Bosons at fillings 2/3, 3 and 6 of the lowest Landau level, between two metal gates and a contact force

Spinless bosons on the infinite plane are confined to the lowest Landau level, with ν particles per flux quantum. Lengths are in magnetic lengths. Metal planes lie at distance 4 on both sides. The pair potential is v(r) = 2 Σⱼ (−1)ʲ/√(r² + 64j²), summed over all integers j, with transform v̂(k) = 2 × 2π tanh(4k)/k. A contact force adds the pseudopotential V₀ = 1. We bound ε, the least interaction energy per particle less the uniform mean field, in this projected model.

Bounds are rounded outwards: lower ones and their terms down, and upper ones (the trial states' energies) up. Gaps and percentages come from the printed numbers.

The guiding centres Rⱼ have a structure factor s = ⟨|Σⱼ exp(ik·Rⱼ)|²⟩/N ≥ 0, averaged over angles and without the mean density's peak. Write x = k² and [f] = ∫s f exp(−x/2) dx. A particle has on average aₘ = 2ν − 2(−1)ᵐ + [Lₘ] ≥ 0 partners of relative angular momentum m, with Laguerre's Lₘ(x). The statistics make aₘ = 0 for odd m. With U = 1 + v̂/(4π), ε = ε₀ + [U]/2, where ε₀ = −½∫U exp(−x/2) dx = −2.084, rounded down. Since s ≥ 0, any W ≤ U has [W] ≤ [U]. A certificate is a W whose moment the constraints bound from below. Interval arithmetic proves each inequality for all x > 0.

ν = 2/3.
W = 1.58L₀ + 0.04L₁ = 1.62 − 0.04x ≤ U

x | 0.5 | 1 | 2 | 4 | 6 | 10 | 15
U | 2.404 | 1.999 | 1.707 | 1.500 | 1.408 | 1.316 | 1.258
W | 1.600 | 1.580 | 1.540 | 1.460 | 1.380 | 1.220 | 1.020

So [W] = 3.08 − 3.24ν + 1.58a₀, and ε ≥ −2.084 + 0.460 = −1.624.

ν = 3.
W = −0.248L₁ + 0.034L₃ = −0.214 + 0.146x + 0.102x²/2 − 0.034x³/6 ≤ U

x | 0.5 | 1 | 2 | 4 | 7.4 | 10 | 15
U | 2.404 | 1.999 | 1.707 | 1.500 | 1.368 | 1.316 | 1.258
W | −0.129 | −0.023 | 0.237 | 0.823 | 1.363 | 0.679 | −5.674

So [W] = 0.428 + 0.428ν, and ε ≥ −2.084 + 0.856 = −1.228.

ν = 6. Use the same certificate.

So [W] = 0.428 + 0.428ν, and ε ≥ −2.084 + 1.498 = −0.586.

From above, a condensate with one vortex in each cell of area 2π has ε = νΣU(G²) exp(−G²/2), over nonzero reciprocal vectors. The triangular lattice's first shells, of six each, have G² = 4π/√3 times 1, 3 and 4, where U = 1.371, 1.214 and 1.186. The table sums all shells, unrounded. Laughlin's 1/p state has aₘ = 0 for m < p, so its energy is at most the largest that the constraints then allow.

State | ν = 2/3 | ν = 3 | ν = 6
triangular vortex lattice | 0.15 | 0.66 | 1.32
square vortex lattice | 0.17 | 0.76 | 1.51
domains of Laughlin's 1/2 and a vortex lattice | 0.06 (lattice at ν = 3/4) | 1.74 (lattice at ν = 13/4) | –

Optimized lower bounds follow, first from the pair constraints up to a given m, and last with one group of them left out.

Constraints | ν = 2/3 | ν = 3 | ν = 6 | Time
s ≥ 0 alone | −2.09 | −2.09 | −2.09 | –
m ≤ 1 | −1.62 | −2.09 | −2.09 | 0.02 s
m ≤ 3 | −1.62 | −1.23 | −0.59 | 0.03 s
m ≤ 5 | −1.62 | −1.17 | −0.52 | 0.03 s
m ≤ 7 | −1.62 | −1.17 | −0.52 | 0.03 s
m ≤ 11 | −1.62 | −1.16 | −0.51 | 0.05 s
m ≤ 15 | −1.62 | −1.16 | −0.51 | 0.09 s
m ≤ 19 | −1.62 | −1.16 | −0.51 | 0.1 s
m ≤ 19 without the statistics' zeros | −1.62 | −2.09 | −2.09 | –
m ≤ 19 without aₘ ≥ 0 | −1.72 | −1.21 | −0.56 | –

With gaps relative to |ε₀|:
At ν = 2/3, −1.62 ≤ ε ≤ 0.06 (81%).
At ν = 3, −1.16 ≤ ε ≤ 0.66 (87%).
At ν = 6, −0.51 ≤ ε ≤ 1.32 (88%).

The first amplitudes at the relaxations' optima are uncertified, and 0 means under 0.0005.

m | 0 | 2 | 4 | 6
pseudopotential Vₘ | 2.44 | 0.354 | 0.193 | 0.125
ν = 2/3: aₘ with pair constraints | 0 | 4.84 | 1.55 | 0
ν = 3: aₘ with pair constraints | 5.35 | 19.71 | 0 | 20.59
in the best trial state | 6.96 | 18.39 | 0 | 25.71
ν = 6: aₘ with pair constraints | 12.30 | 38.12 | 0 | 46.07
in the best trial state | 13.92 | 36.79 | 0 | 51.43